O(3) quantum rotors on the anisotropic triangular lattice

Each site of the infinite anisotropic triangular lattice (parallel chains, joined by zigzag bonds) has a unit vector n with 3 components, whose squared angular momentum L² has levels l(l + 1). A site has 2 chain bonds and 4 zigzag bonds.
H = ½ Σ L_i² − (1/8) Σ_chain n_i·n_j − (3/8) Σ_zigzag n_i·n_j.
Bound the ground-state energy per site, e.

Bounds are rounded outwards (lower ones down, upper ones up). Gaps come from the printed bounds.

Write the coupling as −(7/8)n·γn, where the matrix γ has 1/14 on chain bonds and 3/14 on zigzag bonds. Then −1 ≤ γ ≤ 1, and dropping L² gives e ≥ −7/8. Next give each bond the share |γ_ij| of its ends' kinetic energy. Its ground state is rotation invariant, and there it is |γ_ij| times the pendulum L² − (7/4) cos θ, with cos θ = n_i·n_j, which is tridiagonal on the zonal harmonics C_l, since cos θ C_l = ((l + 1)C_(l+1) + l C_(l−1))/(2l + 1). Its off-diagonal entries are negative, so putting any positive numbers in place of the C_l bounds it by the least ratio of a row's value to its C_l. Successive ratios C_l/C_(l−1) = 0.253, 0.11, 0.0656, 1, 1, … give at least −0.4431. The shares add up to ½ per site, so e ≥ −0.222.

Completing a square gives L_i² ≥ div F_i − F_i² for any tangent field F_i. For a matrix B = b(γ), let F_i be the part of (Bn)_i tangent to the sphere, and s = n_i·(Bn)_i. Then L_i² ≥ 2(B_ii − s) + s² − (Bn)_i², and s² − 2s ≥ −1. What is left of H is a quadratic form in unit vectors, which its extreme eigenvalue bounds, so
e ≥ tr b − 1/2 − ½ max(b² + (7/4)γ),
with the trace taken per site and the maximum over −1 ≤ γ ≤ 1. Closed walks, with steps u = 1/14 and v = 3/14, give tr γ² = 2u² + 4v² = 19/98, tr γ³ = 12uv² = 27/686, tr γ⁴ = 6u⁴ + 48u²v² + 36v⁴ ≈ 0.0873, tr γ⁵ = 120u³v² + 240uv⁴ ≈ 0.0382 and tr γ⁶ = 20u⁶ + 360u⁴v² + 1260u²v⁴ + 400v⁶ ≈ 0.0527, while tr γ = 0.
b = 1.328 − 0.659γ has tr b = 1.328 and b² + (7/4)γ = 1.763584 − 0.000304γ + 0.434281γ² ≤ 2.1982, so e ≥ −0.272.
b = 1.367 − 0.702γ − 0.295γ² has tr b ≈ 1.30981 and b² + (7/4)γ = 1.868689 − 0.169268γ − 0.313726γ² + 0.41418γ³ + 0.087025γ⁴ ≤ 1.8869, so e ≥ −0.134.
b = 1.358 − 0.654γ − 0.256γ² − 0.14γ³ has tr b ≈ 1.30286 and b² + (7/4)γ = 1.844164 − 0.026264γ − 0.26758γ² − 0.045392γ³ + 0.248656γ⁴ + 0.07168γ⁵ + 0.0196γ⁶ ≤ 1.8449, so e ≥ −0.120.
The spherical model's b = √(1.75 − (7/4)γ) has tr b ≥ 1.2760 by Gauss quadrature, so e ≥ −0.099, which is the spin-wave energy less 1/2.

From above, independent rotors with |ψ|² = exp(κ cos θ) have ⟨cos θ⟩ = m(κ) = coth κ − 1/κ and energy ¼κm − (7/8)m². At κ = 1.1, m = 0.3401 and e ≤ −0.007. Let h = (7/4)γn. The Jastrow state |ψ|² = exp(½β Σ n·h) has, by parts, the energy (¼β − ½)⟨n·h⟩. Take β = 0.86. Given the neighbours, n·h has the mean |h|m(β|h|). As m(x)/x falls, |h| ≤ 7/4, and ⟨h²⟩ ≥ 19/32 by Griffiths' inequality, ⟨n·h⟩ ≥ (19/56)m(1.505) ≥ 0.1490, and e ≤ −0.042. Let |ψ|² be the distribution of the directions of Gaussian vectors, each component with covariance R = (7/4 + 0.33 − (7/4)γ)^(−1/2). Their correlation ρ ≥ 0.0774 and 0.126 across bonds gives ⟨n_i·n_j⟩ = (8/(3π))ρ ₂F₁(½, ½; 5/2; ρ²) ≥ 0.0657 and 0.107. The kinetic energy is ⅛ of the Fisher information under rotations, which forgetting the lengths can't raise. So it is at most ¾(R_ii (R⁻¹)_ii − 1) ≤ 0.0480, and e ≤ 0.0480 − 1/8 × 0.0657 − 3/4 × 0.107 ≤ −0.040.

The table collects the lower bounds, by the degree of b. Gaps to −0.042 are relative to the best trial state's |e|, 0.042.
method | e ≥ | gap | seconds
single bonds | −0.222 | 429% | –
degree 1 | −0.272 | 548% | 0.007
degree 2 | −0.134 | 219% | 0.009
degree 3 | −0.120 | 186% | 0.01
degree 5 | −0.106 | 152% | 0.02
degree 8 | −0.101 | 140% | 0.05
square root | −0.099 | 136% | 0.1
So −0.099 ≤ e ≤ −0.042. Second-order perturbation theory gives −(1/64 + 2 × 9/64)/6 ≈ −0.049, which isn't excluded. Spin waves give −7/8 + 1.276 ≈ 0.40, above a trial state.

With the coupling scaled, and the better lower bound's gap relative to the size of the upper bound:
factor | e ≥ (bonds) | e ≥ (square root) | e ≤ | state | gap
1/8 | −0.00399 | −0.00119 | −0.00077 | Jastrow | 55%
1/4 | −0.01578 | −0.00488 | −0.00305 | Jastrow | 60%
1/2 | −0.0613 | −0.0208 | −0.0118 | Jastrow | 76%
2 | −0.697 | −0.446 | −0.285 | product | 56%
4 | −1.891 | −1.448 | −1.244 | product | 16%
16 | −10.52 | −9.40 | −9.09 | product | 3.4%